Building the Kantorovich potential of four electrons on 10 sites of a square lattice

A finite lattice model has four electrons, at most one per site. The sites are A (0,0), B (1,0), C (2,0), D (0,1), E (1,1), F (2,1), G (3,1), H (1,2), J (2,2), K (1,3):

  A B C
  D E F G
    H J
    K

The Coulomb pair energy 60/r is rounded to w = 60, 42, 30, 27, 21, 20, 19 at squared distances r² = 1, 2, 4, 5, 8, 9, 10. The mean occupations are ρ = A 0.2, B 0.3, C 0.45, D 0.2, E 0.35, F 0.6, G 0.95, H 0.3, J 0.45, K 0.2. A plan is a mixture of configurations (lists of occupied sites) with these means, and V is the least mean repulsion of any plan. No quantum state with these occupations has less.

The pair energies are
   B  C  D  E  F  G  H  J  K
A 60 30 60 42 27 19 27 21 19
B    60 42 60 42 27 30 27 20
C       27 42 60 42 27 30 19
D          60 30 20 42 27 27
E             60 30 60 42 30
F                60 42 60 27
G                   27 42 21
H                      60 60
J                         42

Given any potential u on the sites, call a configuration's repulsion minus its sum of u its net energy. If c is the lowest of the 210 net energies, averaging gives V ≥ c + Σ u_i ρ_i. Start from the Hartree potential Σ_{j≠i} w_ij ρ_j, rounded: u = A 114, B 144, C 145, D 125, E 165, F 174, G 113, H 146, J 148, K 107. The lowest is ACFH, with c = 213 − 114 − 145 − 174 − 146 = −366, so V ≥ −366 + 557.55 = 191.55.

If every lowest configuration has at most k electrons in a set S, but ρ(S) > k, raising u on S by δ gains δ(ρ(S) − k), until a fuller configuration ties. Each step scans many sets for an S with a large gain. It lists the configurations that are lowest, then one that ties with them soonest and its present net energy.
1. S = G has ρ = 0.95 but gets none from ACFH. BFGH has 1 there, at 228 − 144 − 174 − 113 − 146 = −349, so δ = 17. Now u = (114, 144, 145, 125, 165, 174, 130, 146, 148, 107), c = −366, V ≥ 207.7.
2. S = CFGJ has ρ = 2.45 but gets 2 from ACFH, BFGH. CDGJ has 3 there, at 188 − 145 − 125 − 130 − 148 = −360, so δ = 6. Now u = (114, 144, 151, 125, 165, 180, 136, 146, 154, 107), c = −378, V ≥ 210.4.
3. S = FGJK has ρ = 2.2 but gets at most 2 from ACFH, BFGH, CDGJ, CEGJ. BFGK has 3 there, at 197 − 144 − 180 − 136 − 107 = −370, so δ = 8. Now u = (114, 144, 151, 125, 165, 188, 144, 146, 162, 115), c = −394, V ≥ 212.
4. S = ADEFG has ρ = 2.3 but gets 2 from BFGH, BFGK, CDGJ, CEGJ. AFGH has 3 there, at 202 − 114 − 188 − 144 − 146 = −390, so δ = 4. Now u = (118, 144, 151, 129, 169, 192, 148, 146, 162, 115), c = −402, V ≥ 213.2.
5. S = ABCDEFG has ρ = 3.05 but gets 3 from AFGH, BFGH, BFGK, CDGJ, CEGJ. BDFG has 4 there, at 221 − 144 − 129 − 192 − 148 = −392, so δ = 10. Now u = (128, 154, 161, 139, 179, 202, 158, 146, 162, 115), c = −432, V ≥ 213.7.
6. S = CDEFHK has ρ = 2.1 but gets 2 from AFGH, BDFG, BFGH, BFGK, CDGJ, CEGJ. CDFJ has 3 there, at 234 − 161 − 139 − 202 − 162 = −430, so δ = 2. Now u = (128, 154, 163, 141, 181, 204, 158, 148, 162, 117), c = −436, V ≥ 213.9.
7. S = DEHK has ρ = 1.05 but gets 1 from AFGH, BDFG, BFGH, BFGK, CDFJ, CDGJ, CEGJ. CDFK has 2 there, at 190 − 163 − 141 − 204 − 117 = −435, so δ = 1. Now u = (128, 154, 163, 142, 182, 204, 158, 149, 162, 118), c = −437, V ≥ 213.95.

The lowest configurations can now be mixed into ρ, and such a plan attains the bound:
probability | configuration | repulsion | sum of u
0.35 | CEGJ | 42 + 42 + 30 + 30 + 42 + 42 = 228 | 665
0.2 | AFGH | 27 + 19 + 27 + 60 + 42 + 27 = 202 | 639
0.15 | BFGK | 42 + 27 + 20 + 60 + 27 + 21 = 197 | 634
0.1 | BFGH | 42 + 27 + 30 + 60 + 42 + 27 = 228 | 665
0.05 | BDFG | 42 + 42 + 27 + 30 + 20 + 60 = 221 | 658
0.05 | CDFJ | 27 + 60 + 30 + 30 + 27 + 60 = 234 | 671
0.05 | CDGJ | 27 + 42 + 30 + 20 + 27 + 42 = 188 | 625
0.05 | DFGK | 30 + 20 + 27 + 60 + 27 + 21 = 185 | 622
Hence V = 0.35·228 + 0.2·202 + 0.15·197 + 0.1·228 + 0.05·221 + 0.05·234 + 0.05·188 + 0.05·185 = 213.95, which is 64.7 below the mean field, Σ_{i<j} w_ij ρ_i ρ_j = 278.65. Relative to that 64.7, the gap was 35% initially, 5.5% after step 2, 1.2% after step 4 and 0.077% after step 6.